A two-electron quantum dot, between two solvable couplings

Two electrons in ℝ² have H = ½(p₁² + p₂² + r₁² + r₂²) + V in oscillator units, with V = 5/r at distance r. In effective atomic units that is ω = 1/25. E is the lowest level with relative angular momentum 5 (a triplet) and an unexcited centre of mass.

Bounds are rounded outwards (lower ones down, upper ones up), and λ's fraction of the way between the solvable couplings is rounded down. Relative errors come from the printed numbers.

Write the state as f(r) times the free r⁵ exp(−r²/4). On f, H = 7 + K + V, and means ⟨…⟩ have the weight r¹¹ exp(−r²/2). Here Krᵏ = k rᵏ − k(k + 10) rᵏ⁻². With V = λ/r and ε = E − 7, f = Σcₖrᵏ needs k(k + 10)cₖ = λcₖ₋₁ + (k − 2 − ε)cₖ₋₂, with c₀ = 1.

To end at degree 1 the series needs ε = 1, and then c₁ = (1/11)λ and c₂ = −1/24 + (1/264)λ². The largest zero of c₂, λ² = 11, λ ≈ 3.31662, gives the nodeless ground state f ≈ 1 + 0.3015r.

To end at degree 2 the series needs ε = 2, and then c₁ = (1/11)λ, c₂ = −1/12 + (1/264)λ² and c₃ = −(23/5148)λ + (1/10296)λ³. The largest zero of c₃, λ² = 46, λ ≈ 6.78233, gives likewise f ≈ 1 + 0.6166r + 0.09091r².

ε(λ) is concave, being a minimum of linear functions, and λ = 5 lies at least 0.48572 of the way from 3.31662 to 6.78233, so ε ≥ 1 + 0.48572 ≥ 1.4857. The two exact states, used as trial states, give the tangents 1 + 1.68338 × 0.29489 ≤ 1.4965 and 2 − 1.78233 × 0.28247 ≤ 1.4966, whose slopes are their means of 1/r. The chord can be rescaled. Give the first problem 0.52 of the relative kinetic energy and 0.496 of the trap, and the second the rest. They use 3.31662(0.52³ × 0.496)^¼ + 6.78233(0.48³ × 0.504)^¼ ≈ 4.9999 of λ, so ε ≥ 7√(0.52 × 0.496) + 8√(0.48 × 0.504) − 6 ≥ 1.4898.

At λ = 5 itself, take ε = 1.4, the best from a scan, and stop at degree 2, working with exact coefficients and rounding only for display:
f ≈ 1 + (5/11)r + (2/55)r²
(K + V − 1.4)f ≈ 0.02182r².
Both are positive, so Barta gives ε ≥ 1.4.
With 2.273 and degree 1:
f ≈ 1 + (5/11)r
(K + V − 2.273)f ≈ −0.0002727 − 0.5786r.
Their signs differ everywhere, so the mean energy is lower and ε ≤ 2.273.

⟨Krᵏ⟩ = 0 and ⟨r⟩ = μ = (693/256)√(π/2) ≈ 3.392761 give ⟨r²⟩ = 12, ⟨r³⟩ = 13μ and ⟨r⁴⟩ = 168. So Barta's unrounded f has ⟨f²⟩ ≈ 9.1166, mean 1.4 + 0.0913194 and variance 0.0004331. The series ends at degree 3 with one change of sign at λ ≈ 3.451, where the second level is therefore at least 3, and it rises with λ, so Temple subtracts 0.0004331/(3 − 1.4913194).

Against the estimate ε ≈ 1.49109897 from 14 powers:
method | ε | relative error
chord | ≥ 1.4857 | 0.36%
rescaled chord | ≥ 1.4898 | 0.087%
series of degree 2 | ≥ 1.4 | 6.1%
Temple | ≥ 1.491032 | 0.0045%
better tangent | ≤ 1.4965 | 0.36%
series of degree 1 | ≤ 2.273 | 52%
mean of Barta's f | ≤ 1.49132 | 0.015%
Hence 8.491032 ≤ E ≤ 8.49132.